Bose–Hubbard model on the simple cubic lattice at fixed chemical potential: moment bootstrap

Each site of the infinite simple cubic lattice holds any number of bosons, n = b†b. A site has 6 neighbours.
H = −Σ_⟨ij⟩ (b_i†b_j + h.c.) + 3 Σ n_i(n_i − 1) − Σ n_i.
Bound e, the lowest energy per site over all particle numbers.

Bounds and proved ranges are rounded outwards (lower ends down, upper ends up). Gaps come from the rounded bounds.

For a first lower bound, dropping (b_i − b_j)†(b_i − b_j) ≥ 0 from every bond leaves 3n(n − 1) − 7n on each site. For n = 0, 1, 2, … this convex function starts 0, −7, −8, −3, 8, so e ≥ −8.

Trial states give the upper bounds −5.240 from a mean-field product with ⟨n⟩ = 1.42 and |⟨b⟩| = 1.14; −5.262 from a product of clusters of 4 sites.

The bootstrap works with the moments of a large periodic lattice's ground state, which stays a ground state when averaged over the space group, complex conjugation and the global phase. Let 1 be a neighbour of site 0, and average over the choices. Then
e = −⟨n⟩ + 3⟨b†²b²⟩ − 6⟨b₀†b₁⟩.
Minimizing this under constraints that the ground state obeys gives a lower bound. For any operators O, the matrix ⟨O†O′⟩ is positive (positivity), and ⟨[H, O]⟩ = 0 (stationarity). As no O can lower the energy, the matrix G(O, O′) = ½⟨O†[H, O′] + O′†[H, O]⟩ is positive too (stability). For example,
G(b, b) = ⟨n⟩ − 6⟨b†²b²⟩ + 6⟨b₀†b₁⟩
G(b†, b†) = −1 + 11⟨n⟩ + 6⟨b†²b²⟩ − 6⟨b₀†b₁⟩
G(n, n) = 6⟨b₀†b₁⟩
G(b², b²) = −4⟨b†²b²⟩ − 12⟨b†³b³⟩ + 12⟨b₀†²b₀b₁⟩
G(b†b², b†b²) = −5⟨b†²b²⟩ − 17⟨b†³b³⟩ − 6⟨b†⁴b⁴⟩ + 12⟨b₀†²b₀b₁⟩ + 6⟨b₀†³b₀²b₁⟩
G(b†², b†²) = 8 + 88⟨n⟩ + 76⟨b†²b²⟩ + 12⟨b†³b³⟩ − 24⟨b₀†b₁⟩ − 12⟨b₀†²b₀b₁⟩
G(b, b†b²) = −5⟨b†²b²⟩ − 6⟨b†³b³⟩ + 6⟨b₀†²b₀b₁⟩

The first rung is positivity for the operators 1, b₀², b₀³, and b, b† and n on site 0 and its 6 neighbours. Later rungs add stationarity and stability, which grow with the moments in use, and these groups of operators with their adjoints (not counting any that the first rung has):
hops (12 operators): b_i†b_j, n_j on bonds at site 0
far (36 operators): b within two steps
cubics (62 operators): b_i, n_i b_i, n_i b_j, b_i†b_j² on the hops' bonds
pairs (25 operators): b_i², b_i b_j there
quartics (37 operators): b_i†²b_i², b_i†²b_i b_j, n_i n_j there
integers: ⟨O†(n₀ − m)(n₀ − m − 1)O′⟩ is positive, for m = 0…3 and O of degree 2 or less
Each dual certificate is checked in interval arithmetic. Its residual is controlled by a priori bounds ⟨b†ᵏbᵏ⟩ ≤ 2.2, 2.6, 3.5, 5.5, … for k = 1, 2, …, which follow from G(bᵏ, bᵏ) ≥ 0.

Each row keeps the earlier constraints. Where there was a choice, the first column shows the gap that each candidate would leave, and the best was taken. Gaps to −5.262 are relative to the size of the best trial state's hopping energy, which is 7.76.
gap if added | added | moments | largest matrix | e ≥ | gap | seconds (other candidates excluded)
– | first rung | 9 | 8 | −8.334 | 40% | 0.02
– | stationarity and stability | 15 | 8 | −8.334 | 40% | 0.02
hops 7.7%, far 40%, cubics 12%, pairs 40%, quartics 31%, integers 35% | hops | 58 | 20 | −5.859 | 7.7% | 0.04
far 7.7%, cubics 4.7%, pairs 6.2%, quartics 4.4%, integers 7.7% | quartics | 138 | 57 | −5.604 | 4.4% | 0.2
far 4.4%, cubics 3.8%, pairs 4.4%, integers 4.1% | cubics | 355 | 57 | −5.557 | 3.8% | 0.7
far 2.7%, pairs 3.8%, integers 3.8% | far | 495 | 57 | −5.468 | 2.7% | 2
pairs 2.7%, integers 2.7% | pairs | 495 | 57 | −5.468 | 2.7% | 2
– | integers | 495 | 57 | −5.467 | 2.6% | 2
The last rung has 46 stationarity equations. Its gap is 6.4% without stability, 4.7%* without quartics, 4.2% without hops, 4.1% without cubics, 3.8% without far, 2.7% without stationarity, 2.7% without pairs and 2.7% without integers. An asterisk means that the solver stalled short of the optimum, and the entry is the best that was certified with those constraints or some of them.

Some optimal moments of the first and last rungs follow. They are uncertified, and quantities at an optimum use their unrounded values. Extremizing a moment on the last rung, with the energy held below the best trial state's, proves a range for it. A dash marks a first-rung moment that isn't in e.
moment | first rung | last rung | proved range
⟨n⟩ | 1.67 | 1.43 | 1.35 to 1.50
⟨b†²b²⟩ | 1.11 | 1.28 | 1.12 to 1.43
⟨b₀†b₁⟩ | 1.67 | 1.31 | 1.21 to 1.37
⟨n₀n₁⟩ | – | 1.96 | 1.76 to 2.16
⟨b†³b³⟩ | – | 0.70 | 0.54 to 0.83
At the last optimum, G(b, b†b²)² ≤ G(b, b) G(b†b², b†b²) reads 1.69² ≤ 1.63 × 4.24. The density is strictly between 1 and 2, which excludes a Mott insulator of integer filling. In all, −5.467 ≤ e ≤ −5.262. Fitted to the last rung's moments, the operator A ≈ b₀ + 0.44n₀b₀ − 0.23 Σ_j b_j + 0.016n₀ Σ_j b_j − 0.032 Σ_j n_j b_j has ⟨A†A⟩ = 0.0033 before rounding, against 1.4 for its first term alone, so its square is a nearly tight constraint.

With stationarity, stability, hops, quartics and cubics added, at other chemical potentials:
coefficient of Σ n | e ≥ | trial state's e | ⟨n⟩
2 | −2.04 | −1.82 | 0.71 to 0.99
1/2 | −3.60 | −3.33 | 0.99 to 1.26
−5/2 | −7.92 | −7.58 | 1.54 to 1.79
−4 | −10.68 | −10.31 | 1.81 to 2.05